Completing the square for He₂H⁴⁺ as a bent triatomic

Nuclei 1–3, of charges 2, 2, 1, are fixed in the xy plane with R₁₂ = 2, R₂₃ = 3 and an angle of 45° at 2, which the x axis bisects. An electron in ℝ³, at distances r₁, r₂, r₃ from them, has H = −½Δ − 2/r₁ − 2/r₂ − 1/r₃ in atomic units. We bound its ground energy E from below by an inequality that holds point by point.

Bounds are rounded outwards (lower ones down, upper ones up), and the proved floor on W also leaves a small margin. Gaps, and the percentages of them closed, come from the printed numbers.

For any real vector field F, ‖∇ψ + Fψ‖² ≥ 0 shows that E is at least the infimum of W = V + ½div F − ½|F|², V being H's potential. With unit vectors uᵢ pointing away from the nuclei, div uᵢ = 2/rᵢ. So F = 2u₁ + 2u₂ + u₃ cancels V exactly, but reaches |F| = 5 far away and proves only E ≥ −12.5.

The point group is Cs, and no two sites are equivalent. The distances are
site | to 1 | to 2 | to 3
1 | 0 | 2 | 2.12
2 | 2 | 0 | 3
3 | 2.12 | 3 | 0

Keep those cusps but let F = Σ fᵢuᵢ weaken with tᵢ = rᵢ/(rᵢ + 2). Then V + ½div F = Σ [(fᵢ − Zᵢ)/rᵢ + ½uᵢ·∇fᵢ], Zᵢ being the charges. Tuning the coefficients, and then searching among round ones nearby, gives
f₁ = 2 − 3t₁ − 5t₁² + 4t₁t₂ + 3t₁t₃,
f₂ = 2 − 3t₂ − 3.5t₂² + 4t₂t₁ + 1.5t₂t₃,
f₃ = 1 − 2.5t₃ + t₃² + 0.5t₃t₁ + 0.5t₃t₂.
Far away every t is 1, so Σ fᵢ = 1 + 1 + 0.5 = 2.5 and W = −3.125. At some nearer points, in floating point, with W from the two rounded columns before it:
point | all tᵢ | all fᵢ | V + ½div F | ½F² | W
centroid | 0.32 0.44 0.44 | 1.51 0.88 0.25 | −2.660 | 0.912 | −3.572
midway 1–2 | 0.33 0.33 0.55 | 1.43 1.33 0.12 | −2.673 | 0.018 | −2.691
midway 1–3 | 0.35 0.54 0.35 | 1.46 0.41 0.41 | −2.531 | 0.858 | −3.389
midway 2–3 | 0.41 0.43 0.43 | 1.14 1.06 0.29 | −2.523 | 0.995 | −3.518
2 beyond 1, seen from the centroid | 0.50 0.65 0.66 | 1.53 0.53 0.17 | −0.944 | 2.348 | −3.292
At a nucleus W stays finite, but can depend on the direction of approach: −3.44 ± 0.51 at 1, −3.72 ± 0.24 at 2 and −3.84 ± 0.07 at 3. The lowest value that a search finds is −4.006, at the distances 0.59, 2.1, 2.4 from the nuclei. Points prove nothing between them, so interval arithmetic covers space, up to symmetry, with about 20000 boxes, and proves W ≥ −4.02 in all of them and beyond. Hence E ≥ −4.02.

W is concave in the coefficients, so tuning them is a convex problem. The proved floors below come from unrounded coefficients, tuned with a penalty on their size and a margin far away to spare boxes; the last column is the optimum without those, on sample points and uncertified. If ten million boxes give no proof, the penalty is raised, and the table counts only the last try. Gaps are measured from the top of −3.616 ≤ E ≤ −3.593, which 13 Sturmian shells give in 5.7 s.
terms in fᵢ | coefficients | E ≥ | gap/(−E) | boxes | time | optimum
tᵢ | 3 | −6.72 | 87% | 2000 | 0.7 s | −6.68
up to tᵢ² | 6 | −5.92 | 65% | 5000 | 0.5 s | −5.82
up to tᵢ⁴ | 12 | −4.22 | 17% | 50000 | 0.8 s | −4.19
up to tᵢ², tᵢtⱼ | 12 | −3.97 | 10% | 30000 | 1.8 s | −3.96
up to tᵢ³, tᵢtⱼ | 15 | −3.93 | 9.4% | 50000 | 1.9 s | −3.92
up to tᵢ⁴, tᵢtⱼ, tᵢ²tⱼ, tᵢtⱼ² | 30 | −3.702 | 3.0% | 800000 | 3.3 s | −3.699

From the optimum −5.82, two more powers of tᵢ close 73% of the gap, and the products tᵢtⱼ instead close 84%. Leaving out one product lowers the optimum −3.96 to −4.42 for t₁t₂ (2 apart), but widens the fourth row's optimal gap by under a fifth for t₁t₃ (2.12 apart) or t₂t₃ (3 apart).